Weighted clusters for the spin-1 bilinear-biquadratic model on the J₁–J₂ pyrochlore lattice, J = (−1, −0.3), b = 4

Spins 1 sit on the infinite J₁–J₂ pyrochlore lattice. Its 3D cell has four sites (A1 to A4), and A2(0,0,1) is A2 shifted by (0,0,1) cells. Each cell's 36 bonds form two symmetry classes:
class 1, J₁ = −1: A1–A2, A1–A2(0,0,1), A1–A3, A1–A3(1,0,0), A1–A4, A1–A4(0,1,0), A2–A3(1,0,0), A2–A3(0,0,−1), A2–A4(0,1,0), A2–A4(0,0,−1), A3–A4, A3–A4(−1,1,0) (first neighbours, making a connected net)
class 2, J₂ = −0.3: A1–A2(−1,0,0), A1–A2(0,−1,0), A1–A2(1,0,1), A1–A2(0,1,1), A1–A3(0,1,0), A1–A3(0,0,−1), A1–A3(1,−1,0), A1–A3(1,0,1), A1–A4(1,0,0), A1–A4(0,0,−1), A1–A4(−1,1,0), A1–A4(0,1,1), A2–A3, A2–A3(0,1,0), A2–A3(1,0,−1), A2–A3(1,−1,−1), A2–A4, A2–A4(1,0,0), A2–A4(0,1,−1), A2–A4(−1,1,−1), A3–A4(−1,0,0), A3–A4(0,1,0), A3–A4(−1,0,−1), A3–A4(0,1,1) (second neighbours, making a connected net)
H = Σ J [Sᵢ·Sⱼ + b (Sᵢ·Sⱼ)²] counts each bond once, with b = 4 and ħ = 1. Bound the ground-state energy per site, e.

Bounds are rounded outwards (lower ones down, upper ones up), and a tiny safety margin can shift even round values. Gaps and percentages come from the printed numbers.

Let c₁, c₂ be the means of ⟨S·S⟩ over each class and q₁, q₂ those of ⟨(S·S)²⟩ over each class. Then e = −3c₁ − 1.8 c₂ − 12q₁ − 7.2 q₂. One bond has S·S = −2, −1, 1 at total spin 0, 1, 2, with levels −14, −3, −5 in class 1; −4.2, −0.9, −1.5 in class 2. Term by term, e ≥ −3 × 14 − 6 × 4.2 = −67.2000.

Any state bounds e from above. These repeat a unit along the given cell vectors, perhaps with commuting or disjoint gates on top, so that interval arithmetic can evaluate them on the infinite lattice.
optimized unit | repeated by | e ≤
four unentangled spins | (1,0,0) (0,1,0) (0,0,1) | −38.4 + 10⁻⁶
two 10-site clusters | (1,0,0) (1,−2,1) (0,1,2) | −38.9287
two 10-site clusters joined by five 3-site and one 2-site gate | (1,0,0) (1,−2,1) (0,1,2) | −39.1421

For Anderson's cluster bound, spread one cell's total couplings, −12 for c₁, −7.2 for c₂, −48 for q₁ and −28.8 for q₂, over the matching terms in a cluster, to make an operator W. Averaged over its symmetry copies, ⟨W⟩ = 4e in the ground state, so e ≥ λ/4 for its lowest eigenvalue λ. The weights can be tuned, and other terms added with weights that cancel over equivalent places, since neither changes that average. These are six of 50 clusters tried with tuned weights, each the best trade-off of bound and simplicity in its size range, except IV, picked as a weaker contrast:
I, a triangle with one of its 33 neighbours: A1, A2, A4, A1(0,−1,−1)
II, a triangle with two of its 33 neighbours: A1, A2, A4, A3, A3(1,0,0)
III, a class-1 tetrahedron with three of its 36 neighbours: A1, A2, A3(1,0,0), A4(0,1,0), A2(0,0,1), A2(1,0,1), A2(0,1,1)
IV, A1 with six of its 18 neighbours: A1, A2, A3, A4, A2(0,0,1), A3(1,0,0), A4(0,1,0)
V, a class-1 bond with six of its 26 neighbours: A1, A2, A3(1,0,0), A4(0,1,0), A3, A4, A3(0,0,−1), A4(0,0,−1)
VI, a class-1 bond with eight of its 26 neighbours: A1, A2, A3(1,0,0), A4(0,1,0), A3(0,1,0), A4(1,0,0), A3, A4, A3(0,0,−1), A4(0,0,−1)

The table has certified lower bounds on e, with the number of free weights in brackets. The gap is from a row's best bound to the best trial state's energy, relative to 13.5421, that state's depth below the infinite-temperature energy −25.6.
cluster | sites | bonds by class | equal weights | tuned weights | added pair terms | added four-site terms | gap | seconds
I | 4 | 2+3 | −49.7670 | −48.0001 (2) | none free | none free | 65% | <0.1
II | 5 | 6+3 | −44.5480 | −44.3136 (6) | none free | −44.3135 (7) | 38% | 0.2
III | 7 | 9+6 | −43.0561 | −42.6904 (4) | none free | none free | 26% | 0.3
IV | 7 | 12+6 | −42.9077 | −42.8360 (2) | none free | none free | 27% | 0.2
V | 8 | 12+8 | −43.1933 | −42.5862 (10) | none free | −42.5861 (21) | 25% | 2
VI | 10 | 14+12 | −42.4129 | −41.6298 (14) | −41.6282 (18) | not run | 18% | 19
On VI, tuned weights close 24% of the gap from −42.4129 and added pair terms 0.049%.

Number the sites of VI from 1 to 10. Each row's terms share its weight evenly.
for | terms | equal weight | mean in a ground state of that W | tuned weight
c₁ | 1–2 | −6/7 | −0.177 | 9.8
c₁ | 1–3, 1–4, 2–3, 2–4 | −24/7 | −0.203 | 14.5
c₁ | 1–7, 1–8, 2–9, 2–10 | −24/7 | −0.268 | −44.2
c₁ | 3–4 | −6/7 | −0.318 | 2.3
c₁ | 3–6, 4–5 | −12/7 | −0.681 | −11.5
c₁ | 7–8, 9–10 | −12/7 | −0.854 | 17.1
c₂ | 1–5, 1–6, 2–5, 2–6 | −2.4 | −0.258 | −1.9
c₂ | 1–9, 1–10, 2–7, 2–8 | −2.4 | −0.184 | −6
c₂ | 3–8, 3–10, 4–7, 4–9 | −2.4 | −0.286 | 0.7
q₁ | 1–2 | −24/7 | 2.172 | 2.7
q₁ | 1–3, 1–4, 2–3, 2–4 | −96/7 | 2.172 | −1
q₁ | 1–7, 1–8, 2–9, 2–10 | −96/7 | 2.231 | −56.8
q₁ | 3–4 | −24/7 | 2.227 | 1.7
q₁ | 3–6, 4–5 | −48/7 | 2.665 | −11.8
q₁ | 7–8, 9–10 | −48/7 | 2.841 | 17.2
q₂ | 1–5, 1–6, 2–5, 2–6 | −9.6 | 2.230 | −12.5
q₂ | 1–9, 1–10, 2–7, 2–8 | −9.6 | 2.127 | −17
q₂ | 3–8, 3–10, 4–7, 4–9 | −9.6 | 2.188 | 0.7
Equal weights let q₁ be 2.172 on 1–2 but 2.841 on the equivalent 7–8. Tuning gives these two terms the weights 2.7 and 8.6, and both means become 2.246 in a mixture of the tuned W's lowest states. For total Sᶻ = 0, 1, 2, 3, 4, W's lowest levels are −166.5194, −166.4552, −166.4407, −165.5076, −163.8937, and no other sector goes below the least of them. With these rounded weights, interval Cholesky factorization proves W ≥ −166.5195, so e ≥ −41.6299. The table's −41.6298 comes from a separate certificate, with the weights tuned to seven decimals.

The best lower bound is the table's entry for VI with added pair terms, whose certificate isn't printed. So −41.6282 ≤ e ≤ −39.1421, which is 0.7421 to 3.2282 below the unentangled state's −38.4.
uncertified mean | optimum of cluster VI | best trial state | difference × coefficient in e
c₁ | −0.2468 | −0.1419 | −0.3147
c₂ | −0.1917 | −0.0065 | −0.3334
q₁ | 2.2453 | 2.1183 | 1.5240
q₂ | 2.1903 | 1.9666 | 1.6106
The last column adds up to 2.4865, which differs from cluster VI's gap of 2.4861 as its optimum's means are only approximate.

Retuning cluster V, without added terms, at other values of b gives these bounds, beside its uncertified means:
b | e ≥ | c₁ | c₂ | q₁ | q₂
1 | −9.6001 | 0.21 | 0.21 | 1.79 | 1.79
2 | −20.5870 | −0.26 | −0.34 | 2.26 | 2.34
3 | −31.5851 | −0.26 | −0.36 | 2.25 | 2.35
5 | −53.5884 | −0.25 | −0.37 | 2.25 | 2.37
6 | −64.5913 | −0.25 | −0.38 | 2.24 | 2.37
8 | −86.5980 | −0.25 | −0.38 | 2.24 | 2.38
Used as a trial state at another b, the original ground state has energy e + (−3q₁ − 1.8 q₂)(b − 4), which can't be below that row's bound. Since e ≤ −39.1421, b = 8 gives 3q₁ + 1.8 q₂ ≤ (−86.5980 + 39.1421)/(−4) ≤ 11.864 and b = 1 gives 3q₁ + 1.8 q₂ ≥ (−9.6001 + 39.1421)/3 ≥ 9.847.